Weighted cluster bounds for the Kondo–Heisenberg model on the sawtooth chain at n = 1/3

Spin-½ electrons move on an infinite one-dimensional lattice with sites A and B in each cell. Each site i also has a localized spin ½, labelled i′. Each cell's bonds, with the far end's cell offset in brackets, are of two types:
  α (base): A–A(1), with t = 1, J′ = 0.2
  β (teeth): A–B, B–A(1), with t = 2, J′ = 0.8
Coordination numbers are 4 for A, and 2 for B.

  H = Σ_bonds [−t T_ij + J′ S_i′·S_j′] + Σ_sites J_K S_i·S_i′,

with T_ij = Σ_σ (c†_iσ c_jσ + h.c.), n_i = n_i↑ + n_i↓ and S_i the spin at i. Here J_K = 2. There are n = 1/3 electrons per site, or 2/3 per cell, and e is the ground-state energy per site. How well do clusters of 2 to 5 sites bound e from below?

Bounds are rounded outwards (lower ones down, upper ones up), and levels are rounded down unless marked “about”. Unless stated otherwise, gaps and percentages come from the printed numbers.

Single bonds. Sharing each site's terms equally among its bonds writes H − μ Σ n_i, with μ = −5.7, as a sum of two-site operators h.
  α, 1 per cell (1 = A, 2 = A): h = −T_12 + 0.2 S_1′·S_2′ + 0.5(S_1·S_1′ + S_2·S_2′) + 1.425(n_1 + n_2). With N = 0 to 4 electrons the lowest levels are −0.15, 1.25 − 0.05√439 ≥ 0.2023, 0.6458, 4.1 − 0.05√439 ≥ 3.0523 and 5.55.
  β, 2 per cell (1 = A, 2 = B): h = −2 T_12 + 0.8 S_1′·S_2′ + 0.5 S_1·S_1′ + S_2·S_2′ + 1.425 n_1 + 2.85 n_2. The levels are −0.6, −0.6060, −0.6148, 3.5654 and 7.95.
A cell has ⟨Σ n_i⟩ = 2/3, so e ≥ [−0.15 + 2 × (−0.6148) − 5.7 × 2/3]/2 = −2.5898.

Upper bounds come from trial states. Uncorrelated sites, filled at random so as to minimize just the on-site terms, have energy −0.5. A Fermi sea among frozen local spins (hardly any net spin) gives e ≤ −1.7645. Matrix-product states of bond dimension 16, 40 and 100 give e ≤ −1.9206, −1.9477 and −1.9541. A gap is the distance from a lower bound to −1.9541, relative to the energy −0.5 + 1.9541 = 1.4541 gained over the uncorrelated sites.

Anderson's clusters. Averaging a ground state over the lattice's symmetries keeps its energy and gives equivalent terms equal means. So if a cluster operator h has the same total coefficient, for each type of term, as one cell of H − μ Σ n_i, then 2e − (2/3)μ = ⟨h⟩, which is at least the lowest level λ of h over all sectors of particle number and Sᶻ. Each bound has its own best μ, and a cluster's means refer to a mixture of the lowest states of h with the right density. The table gives the lower bound on e when each total is shared equally, and when the shares are optimized. Sites are named by position, so B1 is site B of cell 1.
row | sites | shape | bonds | largest sector | equal weights | optimized | gap | seconds
(a) | A0 B0 A1 | triangle | 1α 2β | 56 | −2.2330 | −2.2330 | 19% | <0.1
(b) | A0 B0 A1 B1 | triangle, one dangling site | 1α 3β | 346 | −2.2487 | −2.1330 | 12% | 0.3
(c) | A0 B0 A1 B1 A2 | two triangles | 2α 4β | 2252 | −2.2126 | −2.1091 | 11% | 2
With equal weights (b) loses to some smaller cluster. Optimized, (b) with 4 sites beats every equal-weight row.

Number the sites as listed, from 1. Row (b) has bonds α 13, β 12 23 34. Its optimized weights, at μ = −5.14, round to
  h = −T_13 − 0.07 T_12 − 2.02 T_23 − 1.91 T_34 + 0.14 S_1·S_1′ + 1.86 S_3·S_3′ + 1.07 S_2·S_2′ + 0.93 S_4·S_4′ + 0.2 S_1′·S_3′ + 0.13 S_1′·S_2′ + 0.79 S_2′·S_3′ + 0.68 S_3′·S_4′ + 0.99 n_1 + 4.15 n_3 + 2.69 n_2 + 2.45 n_4.
With 0, 1, 2, … electrons the lowest levels are about −0.75, −0.840, −0.838, 0.35, 1.80, 3.85, 6.97, 13.03, 19.81. The proved minimum gives e ≥ [−0.8404 − 5.14 × 2/3]/2 ≥ −2.1336. A separate certificate, not shown, has less rounded coefficients, and its own minimum over all particle numbers gives −2.1330.

Row (c) has bonds α 13 35, β 12 23 34 45. In its certificate, at μ = −4.97, h is the sum over rows of the coefficient times the average of the operators.
operators | equal share | mean at equal shares (uncertified) | optimized coefficient, rounded
T_ij on β bonds, total −4:
  T_12, T_45 | 1/2 | 0.51 | −1.04
  T_23, T_34 | 1/2 | 0.84 | −2.96
S_i·S_i′ on A, total 2:
  S_1·S_1′, S_5·S_5′ | 2/3 | −0.04 | 0.65
  S_3·S_3′ | 1/3 | −0.11 | 1.35
S_i′·S_j′ on β bonds, total 1.6:
  S_1′·S_2′, S_4′·S_5′ | 1/2 | −0.59 | 0.5
  S_2′·S_3′, S_3′·S_4′ | 1/2 | −0.35 | 1.1
n_i on A, total 4.97:
  n_1, n_5 | 2/3 | 0.26 | 1.65
  n_3 | 1/3 | 0.71 | 3.32
The terms that leave no choice add −(T_13 + T_35)/2 + 2(S_2·S_2′ + S_4·S_4′)/2 + 0.2(S_1′·S_3′ + S_3′·S_5′)/2 + 4.97(n_2 + n_4)/2.
The levels are about −0.71, −0.905, −0.905, −0.38, 0.42, 1.97, 3.64, 5.91, 8.95, 13.74, 19.17. The proved minimum gives e ≥ [−0.9050 − 4.97 × 2/3]/2 ≥ −2.1092. A separate certificate with less rounded coefficients gives −2.1091. Equal weights let ⟨n_3⟩ exceed ⟨n_1⟩ by 0.45, and the optimum brings both to about 0.41.

Reweighting (c) gains 0.1035, or 40% of its gap at equal weights. By the unrounded bounds of separate runs, reweighting only n_i gives 85% of that gain, only T_ij gives 85% and only S_i·S_i′ with S_i′·S_j′ gives 14%. Reweighting all but n_i gives 91%, all but T_ij gives 98% and all but S_i·S_i′ with S_i′·S_j′ gives 86%.

The gap 0.1550 of (c) splits among the terms of H by the difference of their uncertified means:
term | coefficient per site | mean in the bound | in the best trial state | part of the gap
T_ij on α bonds | −0.5 | 0.813 | 0.650 | 0.082
T_ij on β bonds | −2 | 0.633 | 0.605 | 0.056
S_i·S_i′ on A | 1 | −0.067 | −0.053 | 0.014
S_i·S_i′ on B | 1 | −0.025 | −0.038 | −0.013
S_i′·S_j′ on α bonds | 0.1 | 0.189 | 0.162 | −0.003
S_i′·S_j′ on β bonds | 0.8 | −0.455 | −0.431 | 0.019

Result: −2.1091 ≤ e ≤ −1.9541, a gap of 11%. The lower bound comes from the separate certificate for row (c). The best mean-field energy found, −1.7645, is too high by 0.1896 to 0.3446.